Casimir inequalities for the spin-(½, 1, 3/2, 1) Heisenberg chain of corner-sharing pentagons

Each cell n ∈ ℤ has spins aₙ, bₙ, cₙ and dₙ of lengths ½, 1, 3/2 and 1 (ħ = 1), and

H = Σₙ [aₙ·bₙ + bₙ·dₙ + dₙ·aₙ₊₁ + 2 (aₙ·cₙ + cₙ·aₙ₊₁)].

Bound the ground-state energy per cell, e, in exact rationals by adding angular momenta.

Bounds and percentage ranges are rounded outwards (lower ends down, upper ends up), but a fraction's decimal after ≈ is rounded to the nearest. The gap and percentages come from the printed bounds.

Averaged over n, let x = ⟨aₙ·bₙ + dₙ·aₙ₊₁⟩/2, y = ⟨bₙ·dₙ⟩ and z = ⟨aₙ·cₙ + cₙ·aₙ₊₁⟩/2, so that e = 2x + y + 4z. A block here is two groups of spins, with one coupling inside each and one between them. The pairs in a group of total length A add up to [A(A + 1) − Σs(s + 1)]/2, and groups of lengths A ≥ B have a scalar product in [−B(A + 1), AB]. A block's lowest level, averaged over its images under the lattice's symmetries, is a linear inequality on the means, and a linear program combines these.

Single bonds give x ≥ −1, y ≥ −2 and z ≥ −5/4, so e ≥ −2 − 2 − 5 = −9.

Blocks of three spins:
- a₂·(d₁ + b₂) ≥ −½×(2 + 1), so x ≥ −3/4 (the last optimum had −1).
- b₁·(a₁ + d₁) ≥ −1×(3/2 + 1), so x + y ≥ −5/2 (was −3).
- a₂·(c₁ + c₂) ≥ −½×(3 + 1), so z ≥ −1 (was −5/4).
Then e = x + (x + y) + 4z ≥ −3/4 − 5/2 − 4 = −29/4 = −7.25. An optimal point is x = −3/4, y = −7/4, z = −1.

Blocks of four spins:
- a₂·(c₁ + d₁ + c₂) ≥ −½×(4 + 1), so x + 2z ≥ −5/2 (was −11/4).
Then e = (x + y) + (x + 2z) + 2z ≥ −5/2 − 5/2 − 2 = −7. An optimal point is x = −1/2, y = −2, z = −1. Such blocks of five or six gain nothing in x, y and z alone.

Bring in the uncoupled p = ⟨bₙ·cₙ + cₙ·dₙ⟩/2, q = ⟨cₙ·bₙ₊₁ + dₙ·cₙ₊₁⟩/2 and r = ⟨cₙ·cₙ₊₁⟩, which must cancel in the end:
- With c₁ + d₁ + c₂ of length 0, 1, 2, 3 or 4, 8 a₂·(c₁ + d₁ + c₂) + c₁·d₁ + c₁·c₂ + d₁·c₂ is at least −19/4, −47/4, −55/4, −59/4 or −59/4, so 8x + 16z + p + q + r ≥ −59/4.
- With b₁ + d₁ of length 0, 1 or 2, −2 c₁·(b₁ + d₁) + 3 b₁·d₁ is at least 0 − 6 = −6, −3 − 3 = −6 or −6 + 3 = −3, so 3y − 4p ≥ −6.
- With c₁ + d₁ of length ½, 3/2 or 5/2, −5 c₂·(c₁ + d₁) + 3 c₁·d₁ is at least −15/4 − 15/2 = −45/4, −45/4 − 3 = −57/4 or −75/4 + 9/2 = −57/4, so 3p − 5q − 5r ≥ −57/4.
Then e = (1/4)(8x + 16z + p + q + r) + (7/10)y + (1/10)(3y − 4p) + (1/20)(3p − 5q − 5r) ≥ −59/16 − 7/5 − 3/5 − 57/80 = −32/5 = −6.4. An optimal point is x = −1/2, y = −2, z = −17/20, p = 0, q = 3/5, r = 9/4.

All two-group blocks of up to six among seven consecutive spins (ordered a₁, b₁, c₁, d₁, a₂, …), with 15 unknowns, stay at −32/5. The uncoupled p, q and r were picked with hindsight, by trying subsets of the means in this program's certificate.

From above, take products of blocks in which two groups at full length are coupled to their least total spin. The projection theorem gives the moments, and a bond between blocks has their product. Periods of 1 and 2 cells were searched.
- Single spins, repeated every cell: point a₁, d₁ up and b₁, c₁ down. Then x = (−1/2 + 1/2)/2 = 0, y = −1 and z = −3/4, so e ≤ −4.
- Pairs, repeated every cell: couple c₁ with a₁ to total spin 1, pointing up, so that ⟨a₁·c₁⟩ = −5/4, ⟨cᶻ₁⟩ = 5/4 and ⟨aᶻ₁⟩ = −1/4; couple b₁ with d₁ to a singlet, so that ⟨b₁·d₁⟩ = −2. Then x = 0, y = −2 and z = (−5/4 − 5/16)/2 = −25/32, so e ≤ −41/8 = −5.125.
- Up to five spins, repeated every two cells: couple c₁ + c₂ (spin 3) with a₁ + a₂ (spin 1) to total spin 2, pointing up, so that, for example, ⟨a₁·c₁⟩ = −1, ⟨cᶻ₁⟩ = 4/3 and ⟨aᶻ₁⟩ = −1/3; couple b₁ with d₁ to a singlet, so that ⟨b₁·d₁⟩ = −2; likewise b₂ with d₂. Then x = 0, y = −2 and z = (−3×1 − 4/9)/4 = −31/36, so e ≤ −49/9 ≈ −5.4444.

Numerically, locally translation-invariant density matrices on 7 spins certify e ≥ −6.108 (0.9 s for the best cluster tried), and a matrix-product state of bond dimension 32 certifies e ≤ −6.042 (1 s). The gap between the rational bounds −32/5 and −49/9 is 0.956, about 16% of |e| ≈ 6.042. By the numerical bounds, the rational lower bound's own error is 30 to 38% of that gap.

The matrix-product state has x = −0.1141, y = −1.9726, z = −0.9605, p = 0.0024, q = 0.2100 and r = 2.0352 (uncertified). Its excess over −32/5 is the sum of each inequality's slack times its multiplier:

inequality | slack | multiplier | product
8x + 16z + p + q + r ≥ −59/4 | 0.7168 | 1/4 | 0.1792
y ≥ −2 | 0.0274 | 7/10 | 0.0192
3y − 4p ≥ −6 | 0.0726 | 1/10 | 0.0073
3p − 5q − 5r ≥ −57/4 | 3.0312 | 1/20 | 0.1516

These products, from the rounded means, add up to 0.3573.

With coupling J on the z bonds, e = 2x + y + 2Jz. Keep to coupled pairs. Other blocks then matter too:
- a₂·(c₁ + d₁ + b₂) ≥ −½×(7/2 + 1), so 2x + z ≥ −9/4.
- a₂·(c₁ + d₁ + b₂ + c₂) ≥ −½×(5 + 1), so x + z ≥ −3/2.

J | optimal x, y, z | e ≥
0 to 1/2 | −3/4, −7/4, −3/4 | −13/4 − (3/2)J
1/2 to 4 | −1/2, −2, −1 | −3 − 2J